A one-dimensional cluster A₄B with contact forces

The real line holds four bosons A of mass 1 and one particle B of mass 1. H = Σpᵢ²/2mᵢ + Σgᵢⱼδ(xᵢ − xⱼ) over ten pairs (ħ = 1), where g(AA) = −1 and g(AB) = −4. Is A₄B stable, and where is the bottom E of its spectrum?

Decimal bounds, including those on the margin of stability, are rounded outwards (lower ones down, upper ones up). Percentages come from the printed bounds.

A pair of reduced mass μ has the cusp exp(−κ|x|), with κ = −μg: κ(AA) = 1 × 1/2 = 1/2 and κ(AB) = 4 × 1/2 = 2. So A₂ is bound at −½ × 1/2 × 1 = −1/4 and AB is bound at −½ × 2 × 4 = −4.

Hall–Post: the internal kinetic energy is the sum of the pairs' relative ones with weights (mᵢ + mⱼ)/5, and each weight divides that pair's energy. That gives E ≥ −6 × (1/4)/(2/5) − 4 × 4/(2/5) = −175/4 = −43.7500.

Barta: E is at least the least Hψ/ψ of any positive ψ. The product ψ of the ten cusps cancels every δ, and decays in each gap at the rate a = Σκ of the pairs spanning it. With vᵢ = −∂ᵢ ln ψ/mᵢ, the three orderings up to reflection have
ordering | a | v | Hψ/ψ = −Σ½mv² | probability
AAAAB | 7/2, 6, 15/2, 8 | −7/2, −5/2, −3/2, −1/2, 8 | −49/8 − 25/8 − 9/8 − 1/8 − 32 = −85/2 | 7/33
AAABA | 7/2, 6, 15/2, 7/2 | −7/2, −5/2, −3/2, 4, 7/2 | −49/8 − 25/8 − 9/8 − 8 − 49/8 = −49/2 | 16/33
AABAA | 7/2, 6, 6, 7/2 | −7/2, −5/2, 0, 5/2, 7/2 | −49/8 − 25/8 − 25/8 − 49/8 = −37/2 | 10/33
The least value, in AAAAB, proves E ≥ −85/2 = −42.5000. The probabilities go as 1/Πa, halved for AABAA with no separate mirror image, and averaging gives E ≤ −53/2 = −26.5000.

The v need not be a gradient. Squaring ∂ᵢ + mᵢvᵢ proves E ≥ −max Σ½mv² whenever the separation speeds of two neighbours, before and after their exchange, add up to at least −2g: 2 for AA and 8 for AB. The optimum rounds to this, with v reversed and negated in mirror images.
ordering | v | Σ½mv²
AAAAB | −3.09, −2.09, −1.09, −0.09, 6.35 | 27.71745
AAABA | −3.64, −2.64, −1.64, 3.17, 4.73 | 27.6653
AABAA | −4.19, −3.19, 0, 3.19, 4.19 | 27.7322
In AAABA, for instance, AA has 2 × 1 = 2, AB has 4.81 + 3.19 = 8 with AABAA and BA has 1.56 + 6.44 = 8 with AAAAB. Hence E ≥ −27.7322.

For an upper bound, let the rate in a gap depend freely on the two groups that it separates: a = 3.9 for A–A₃B, 7 for B–A₄, 6.4 for A₂–A₂B and 7.4 for AB–A₃.
ordering | probability | v | Σ½mv² | contacts Σga
AAAAB | 0.2609 | −3.9, −2.5, −1, 0.4, 7 | 35.81 | −3.9 − 6.4 − 7.4 − 28 = −45.7
AAABA | 0.4683 | −3.9, −2.5, −1, 3.5, 3.9 | 24.96 | −3.9 − 6.4 − 29.6 − 15.6 = −55.5
AABAA | 0.2708 | −3.9, −2.5, 0, 2.5, 3.9 | 21.46 | −3.9 − 25.6 − 25.6 − 3.9 = −59
The unrounded entries give E ≤ −27.0471, and sums of 3, 8 and 24 such functions, with identical particles told apart and then symmetrized, give −27.1987, −27.2510 and −27.2681 (8.8 s).

Against E ≤ −27.2681, relative gaps are 60% for Hall–Post, 56% for Barta and 1.6% for the unrounded v, whose bound is −27.6981 (9 ms). Uncertified, the optimum's multipliers (and the trial state) give probability 0.438 (0.458) to AAABA, 0.327 (0.285) to AAAAB and 0.235 (0.257) to AABAA, while ⟨δ⟩ is 1.84 (1.91) for AA and 2.77 (2.69) for AB.

The same bound on the fragments gives thresholds of at least −17.6667 for A + A₃B, at least −10.0886 for A₂ + A₂B, −5 for AB + A₃ and −5/2 for B + A₄. So A₄B is stable, by at least 9.6014, or about 35% of |E|.